⁵²Ca in the f7/2–p3/2–p1/2–f5/2 shell model with a Gaussian force, spin 0

⁵²Ca is modelled as twelve neutrons outside an inert ⁴⁰Ca core, in the finite basis of the orbits 0f7/2, 1p3/2, 1p1/2 and 0f5/2 at ε = 0, 2.1, 4 and 6.5 MeV. They interact only through the force v exp(−r₁₂²/(0.6 b)²), for oscillator orbitals of length b, with v = −48 MeV in spin singlets and 0 MeV in triplets. Bound E, the lowest of the 347 levels with spin I = 0.

Bounds are rounded outwards (lower ones down, upper ones up). Gaps come from the printed numbers.

Some diagonal elements of the interaction V, in MeV:
f7/2–f7/2, J = 0, 2, 4, 6: −1.41, −0.40, −0.21, −0.13
f7/2–p3/2, J = 2…5: −0.58, −0.03, −0.20, 0
f7/2–p1/2, J = 3, 4: −0.01, −0.28
p3/2–p3/2, J = 0, 2: −1.04, −0.28
p3/2–p1/2, J = 1, 2: 0, −0.55
p1/2–p1/2, J = 0: −0.52
Between J = 0 pairs in f7/2, p3/2, p1/2, f5/2, V ≈ [−1.41, −0.52, −0.37, −1.22; −0.52, −1.04, −0.74, −0.45; −0.37, −0.74, −0.52, −0.32; −1.22, −0.45, −0.32, −1.05].

Average over all determinants of (f7/2)⁸ (p3/2)⁴. Pair counts times means of the unrounded V are 28·(−0.24889) for f7/2–f7/2, 32·(−0.15255) for f7/2–p3/2 and 6·(−0.40264) for p3/2–p3/2. With Σε = 8.4, this centroid, taken without regard to spin, is −5.87.

H is the sum over 66 pairs of V + (ε₁ + ε₂)/11, whose lowest eigenvalues are at least −2.545 (J = 0), −1.189 (J = 2), −0.717 (J = 4), −0.634 (J = 0) and −0.477 (J = 6). So E ≥ 66·(−2.545) ≥ −167.97. By Yang's bound one pair state holds at most 12·10/(2·20) = 3 pairs, so filling the multiplets gives E ≥ 3·(−2.545) + 15·(−1.189) + 27·(−0.717) + 3·(−0.634) + 18·(−0.477) ≥ −55.32.

Minimizing ⟨H⟩ over two-body density matrices that obey necessary conditions gives a lower bound. Coupled to good angular momentum, the matrix has 94 entries, with ⟨I²⟩ = 0. D, Q and G require ⟨O†O⟩ ≥ 0 for O = aa, a†a† and a†a, and T1 and T2 require ⟨O†O + OO†⟩ ≥ 0 for a†a†a† and a†a†a, in blocks labelled by the rank of O. Where a row's optimum clearly violates a block not yet imposed, one is named.
conditions | blocks, largest size | E ≥ | gap | violated eigenvalue | time
D | 7, 8 | −100.7465 | 3176% | G(1): −6.4 | 50 ms
DQ | 14, 8 | −38.3337 | 1074% | G(1): −3.0 | 80 ms
DG | 15, 13 | −6.6617 | 7.8% | Q(0): −0.021 | 0.2 s
DQG | 22, 13 | −6.5745 | 4.8% | T2(5/2): −0.0088 | 0.2 s
+T1 | 31, 28 | −6.5271 | 3.2% | T2(1/2): −0.0043 | 0.5 s
+T2 | 41, 89 | −6.4332 | 0.064% | – | 4 s
From above, seniority 0 (20 states, 20 ms) gives −6.2644 and diagonalization (12,022 states, 1 s) gives −6.4313. So −6.4332 ≤ E ≤ −6.4313 MeV, with the lower bound from the +T2 row, whose own certificate isn't printed. Gaps to that upper bound are shares of 2.97 MeV, the depth of V's lowest eigenvalue.

In the trial state, the DQG certificate's squares make up its gap of 0.1432 MeV (G 67%, Q 27%, D 6%). Of its 8 G blocks, these matter most. Listed, from unrounded values, are the lowest eigenvalue at the DQ optimum, the MeV lost if the block is dropped, its squares' value in the trial state, and the main transitions in its leading square (where that is well determined).
block | eigenvalue | loss | value | transitions
(1) | −3.00 | 1.2 | 0.02 | –
(3) | −2.60 | 0.14 | 0.03 | 43% f7/2→f7/2, 24% f5/2→f7/2, 20% f5/2→f5/2
(2) | −2.79 | 0.14 | 0.02 | 70% f5/2→f7/2, 23% p1/2→p3/2
(4) | −1.95 | 0.044 | 0.01 | 50% f5/2→f7/2, 25% f5/2→p3/2, 23% p1/2→f7/2

The orbits' occupations (uncertified), and the number of pairs in the fullest J = 0 state:
optimum | f7/2 | p3/2 | p1/2 | f5/2 | pairs
DQ | 5.74 | 2.26 | 1.00 | 3.00 | 18.23
DQG | 7.92 | 3.86 | 0.14 | 0.08 | 1.09
+T1 | 7.93 | 3.87 | 0.13 | 0.07 | 1.10
+T2 | 7.94 | 3.88 | 0.11 | 0.06 | 1.08
seniority 0 | 7.96 | 3.87 | 0.13 | 0.04 | 1.11
diagonalization | 7.94 | 3.88 | 0.11 | 0.06 | 1.08

The lowest level of each of these spins, with the same H, has these two lower bounds and upper bound:
I | DQG | +T2 | E ≤
0 | −6.58 | −6.44 | −6.43
2 | −6.21 | −5.97 | −4.47
4 | −5.25 | −4.72 | −2.48
6 | −3.65 | −2.72 | −0.16
8 | −1.38 | 0.04 | 1.83
10 | 1.54 | 3.54 | 5.85
Above the I = 0 level, I = 2 lies at 0.46 to 1.97, I = 4 lies at 1.71 to 3.96 and I = 6 lies at 3.71 to 6.28 MeV, and I = 8 and 10 lie above it too.